Local energies for the quantum Fredrickson–Andersen model on two triangles that share a side

The bonds ⟨ij⟩ are 1–2, 1–3, 2–3, 2–4, 3–4. Each site is 0 or 1 (excited, at energy δ), and at least one is excited. A site flips with amplitude −g times its number of excited neighbours. Enclose the lowest eigenvalue E₀ for
  (a) g = 2 on sites 1, 4 and 1 elsewhere; δ = 3 on sites 1, 4 and 2 elsewhere
  (b) g = 2; δ = 3
  (c) g = 1; δ = 2

Bounds are rounded outwards (lower ones down, upper ones up). Percentages come from the rounded numbers as printed.

(a) No off-diagonal element is positive, so by Perron–Frobenius some ground state is nonnegative and has every symmetry. Up to the site permutations (1 4) and (2 3), the amplitudes (with their weights) are ψ₁ on 1000 (2), ψ₂ on 0100 (2), ψ₃ on 1100 (4), ψ₄ on 1001 (1), ψ₅ on 0110 (1), ψ₆ on 1110 (2), ψ₇ on 1101 (2), ψ₈ on 1111 (1). The weight w counts the configurations that share an amplitude. H is symmetric for the squared norm Σ wψ², and ⟨H⟩ = Σ wψ(Hψ)/Σ wψ². On the amplitudes, H acts as
  (Hψ)₁ = 3ψ₁ − 2ψ₃
  (Hψ)₂ = 2ψ₂ − 4ψ₃ − ψ₅
  (Hψ)₃ = −ψ₁ − 2ψ₂ + 5ψ₃ − 2ψ₆ − 2ψ₇
  (Hψ)₄ = 6ψ₄ − 4ψ₇
  (Hψ)₅ = −2ψ₂ + 4ψ₅ − 8ψ₆
  (Hψ)₆ = −4ψ₃ − 4ψ₅ + 7ψ₆ − 4ψ₈
  (Hψ)₇ = −4ψ₃ − 2ψ₄ + 8ψ₇ − 3ψ₈
  (Hψ)₈ = −8ψ₆ − 6ψ₇ + 10ψ₈
The row sums are 1, −3, −2, 2, −6, −5, −1, −4, so E₀ ≥ −6 (Gershgorin).

For any positive ψ, the lowest level is a weighted average of the entry-by-entry ratios Hψ/ψ, as the overlap of ψ with that nonnegative ground state shows. So the least ratio is a lower bound (Barta), while ⟨H⟩ is an upper bound. ψ = (1, 3, 3, 2, 6, 5, 3, 5) gives Hψ = (−3, −12, −8, 0, −22, −21, −7, −8), with ratios of about −3, −4, −2.67, 0, −3.67, −4.2, −2.33, −1.6. The least gives E₀ ≥ −21/5 = −4.2, and ⟨H⟩ = (−6 − 72 − 96 − 132 − 210 − 42 − 40)/(2 + 18 + 36 + 4 + 36 + 50 + 18 + 25) = −598/189 ≤ −3.1640.

ψ = (3, 8, 7, 3, 16, 13, 6, 11) gives Hψ = (−5, −28, −22, −6, −56, −45, −19, −30), with ratios of about −1.67, −3.5, −3.14, −2, −3.5, −3.46, −3.17, −2.73. The least gives E₀ ≥ −7/2 = −3.5, and ⟨H⟩ = (−30 − 448 − 616 − 18 − 896 − 1170 − 228 − 330)/(18 + 128 + 196 + 9 + 256 + 338 + 72 + 121) = −1868/569 ≤ −3.2829.

Hence −3.5 ≤ E₀ ≤ −3.2829, a gap of 4.1% of the trial energy's depth below the best unsymmetrized configuration (at 2). Numerically (uncertified) E₀ ≈ −3.3001, so the lower bound has 92% of the slack.

(b) Now
  (Hψ)₁ = 3ψ₁ − 4ψ₃
  (Hψ)₂ = 3ψ₂ − 4ψ₃ − 2ψ₅
  (Hψ)₃ = −2ψ₁ − 2ψ₂ + 6ψ₃ − 4ψ₆ − 2ψ₇
  (Hψ)₄ = 6ψ₄ − 8ψ₇
  (Hψ)₅ = −4ψ₂ + 6ψ₅ − 8ψ₆
  (Hψ)₆ = −8ψ₃ − 4ψ₅ + 9ψ₆ − 4ψ₈
  (Hψ)₇ = −4ψ₃ − 4ψ₄ + 9ψ₇ − 6ψ₈
  (Hψ)₈ = −8ψ₆ − 12ψ₇ + 12ψ₈
The row sums are −1, −3, −4, −2, −6, −7, −5, −8, so E₀ ≥ −8.

ψ = (2, 4, 4, 3, 5, 5, 4, 5) gives Hψ = (−10, −14, −16, −14, −26, −27, −22, −28), with ratios of about −5, −3.5, −4, −4.67, −5.2, −5.4, −5.5, −5.6. The least gives E₀ ≥ −28/5 = −5.6, and ⟨H⟩ = (−40 − 112 − 256 − 42 − 130 − 270 − 176 − 140)/(8 + 32 + 64 + 9 + 25 + 50 + 32 + 25) = −1166/245 ≤ −4.7591.

ψ = (6, 10, 12, 11, 16, 17, 15, 19) gives Hψ = (−30, −50, −58, −54, −80, −83, −71, −88), with ratios of about −5, −5, −4.83, −4.91, −5, −4.88, −4.73, −4.63. The least gives E₀ ≥ −5, and ⟨H⟩ = (−360 − 1000 − 2784 − 594 − 1280 − 2822 − 2130 − 1672)/(72 + 200 + 576 + 121 + 256 + 578 + 450 + 361) = −6321/1307 ≤ −4.8362.

Hence −5 ≤ E₀ ≤ −4.8362, a gap of 2.1% of the trial energy's depth below the best unsymmetrized configuration (at 3). Numerically E₀ ≈ −4.8383, so the lower bound has 99% of the slack.

(c) Now
  (Hψ)₁ = 2ψ₁ − 2ψ₃
  (Hψ)₂ = 2ψ₂ − 2ψ₃ − ψ₅
  (Hψ)₃ = −ψ₁ − ψ₂ + 4ψ₃ − 2ψ₆ − ψ₇
  (Hψ)₄ = 4ψ₄ − 4ψ₇
  (Hψ)₅ = −2ψ₂ + 4ψ₅ − 4ψ₆
  (Hψ)₆ = −4ψ₃ − 2ψ₅ + 6ψ₆ − 2ψ₈
  (Hψ)₇ = −2ψ₃ − 2ψ₄ + 6ψ₇ − 3ψ₈
  (Hψ)₈ = −4ψ₆ − 6ψ₇ + 8ψ₈
The row sums are 0, −1, −1, 0, −2, −2, −1, −2, so E₀ ≥ −2.

ψ = (3, 4, 4, 3, 5, 5, 4, 5) gives Hψ = (−2, −5, −5, −4, −8, −6, −5, −4), with ratios of about −0.67, −1.25, −1.25, −1.33, −1.6, −1.2, −1.25, −0.8. The least gives E₀ ≥ −8/5 = −1.6, and ⟨H⟩ = (−12 − 40 − 80 − 12 − 40 − 60 − 40 − 20)/(18 + 32 + 64 + 9 + 25 + 50 + 32 + 25) = −304/255 ≤ −1.1921.

ψ = (9, 15, 14, 11, 20, 18, 14, 17) gives Hψ = (−10, −18, −18, −12, −22, −22, −17, −20), with ratios of about −1.11, −1.2, −1.29, −1.09, −1.1, −1.22, −1.21, −1.18. The least gives E₀ ≥ −9/7 ≥ −1.2858, and ⟨H⟩ = (−180 − 540 − 1008 − 132 − 440 − 792 − 476 − 340)/(162 + 450 + 784 + 121 + 400 + 648 + 392 + 289) = −1954/1623 ≤ −1.2039.

Hence −1.2858 ≤ E₀ ≤ −1.2039, a gap of 2.6% of the trial energy's depth below the best unsymmetrized configuration (at 2). Numerically E₀ ≈ −1.2046, so the lower bound has over 99% of the slack.